A particle on a graph of five sites and five bonds with four leads

A particle hops with amplitude −1 along the bonds 1–2, 2–3, 2–4, 2–5, 4–5, and along semi-infinite chains: one at site 3, one at site 4 and two at site 5. The graph's sites have energies ε, and the chains' sites 0. Is the bottom of the spectrum, E₀, a bound state below the band edge −2?
  (a) ε = (0, 0, 0, 0, 0)
  (b) ε = (0, 0, 1, 0, 0)
  (c) ε = (1, 1, 0, 0, 0)
  (d) ε = (1, 1, 1, 1, −1)

Bounds are rounded outwards (lower ones down, upper ones up). Percentages come from the rounded numbers as printed.

(a) No hopping is positive, so for any positive ψ, H minus the ratios Hψ/ψ is a sum of squares. The least ratio is therefore a lower bound, even if ψ is not normalizable. Let ψ change by a factor x with each step out along a chain, where the ratio is then −x − 1/x. With x = 4/9 and ψ = (10, 27, 12, 24, 28), Hψ on the graph is
  −27, −10 − 12 − 24 − 28 = −74, −27 − 16/3 = −97/3, −27 − 28 − 32/3 = −197/3, −27 − 24 − 224/9 = −683/9
The least ratio is −74/27 there and −97/36 outside, so E₀ ≥ −74/27 ≥ −2.7408.

For an upper bound, take x = 3/7 and ψ = (3, 9, 4, 8, 9). A chain at site i has the amplitudes ψᵢx, ψᵢx², …, which add ψᵢ²x²/(1 − x²) to the squared norm and −2ψᵢ²x/(1 − x²) to the energy. Over the chains Σψᵢ² = 242, so ⟨H⟩ = [−2(27 + 36 + 72 + 81 + 72) − 242·(21/20)]/[251 + 242·(9/40)] ≤ −2.7176. As that is below −2, the particle binds.

Hence −2.7408 ≤ E₀ ≤ −2.7176, a gap of 3.2% of the trial state's binding energy (2.7176 − 2 = 0.7176). Numerically (uncertified) E₀ ≈ −2.7190, so the lower bound has 94% of the slack.

(b) With x = 4/9 and ψ = (5, 13, 4, 12, 14), Hψ is
  −13, −5 − 4 − 12 − 14 = −35, 4 − 13 − 16/9 = −97/9, −13 − 14 − 16/3 = −97/3, −13 − 12 − 112/9 = −337/9
The least ratio is −97/36 there and −97/36 outside, so E₀ ≥ −97/36 ≥ −2.6945.

For an upper bound, take x = 4/9 and ψ = (3, 7, 2, 7, 8). Over the chains Σψᵢ² = 181, so ⟨H⟩ = [−2(21 + 14 + 49 + 56 + 56) + 4 − 181·(72/65)]/[175 + 181·(16/65)] ≤ −2.6804. As that is below −2, the particle binds.

Hence −2.6945 ≤ E₀ ≤ −2.6804, a gap of 2.1% of the trial state's binding energy (2.6804 − 2 = 0.6804). Numerically E₀ ≈ −2.6849, so the lower bound has 68% of the slack.

(c) With x = 1/2 and ψ = (5, 17, 9, 21, 25), Hψ is
  5 − 17 = −12, 17 − 5 − 9 − 21 − 25 = −43, −17 − 9/2 = −43/2, −17 − 25 − 21/2 = −105/2, −17 − 21 − 25 = −63
The least ratio is −43/17 there and −5/2 outside, so E₀ ≥ −43/17 ≥ −2.5295.

For an upper bound, take x = 1/2 and ψ = (1, 4, 2, 5, 6). Over the chains Σψᵢ² = 101, so ⟨H⟩ = [−2(4 + 8 + 20 + 24 + 30) + 1 + 16 − 101·(4/3)]/[82 + 101·(1/3)] = −869/347 ≤ −2.5043. As that is below −2, the particle binds.

Hence −2.5295 ≤ E₀ ≤ −2.5043, a gap of 5.0% of the trial state's binding energy (2.5043 − 2 = 0.5043). Numerically E₀ ≈ −2.5050, so the lower bound has 97% of the slack.

(d) With x = 3/7 and ψ = (4, 13, 4, 12, 27), Hψ is
  4 − 13 = −9, 13 − 4 − 4 − 12 − 27 = −34, 4 − 13 − 12/7 = −75/7, 12 − 13 − 27 − 36/7 = −232/7, −27 − 13 − 12 − 162/7 = −526/7
The least ratio is −526/189 there and −58/21 outside, so E₀ ≥ −526/189 ≥ −2.7831.

For an upper bound, take x = 3/7 and ψ = (1, 4, 1, 4, 9). Over the chains Σψᵢ² = 179, so ⟨H⟩ = [−2(4 + 4 + 16 + 36 + 36) + 1 + 16 + 1 + 16 − 81 − 179·(21/20)]/[115 + 179·(9/40)] ≤ −2.7496. As that is below −2, the particle binds.

Hence −2.7831 ≤ E₀ ≤ −2.7496, a gap of 4.5% of the trial state's binding energy (2.7496 − 2 = 0.7496). Numerically E₀ ≈ −2.7509, so the lower bound has 96% of the slack.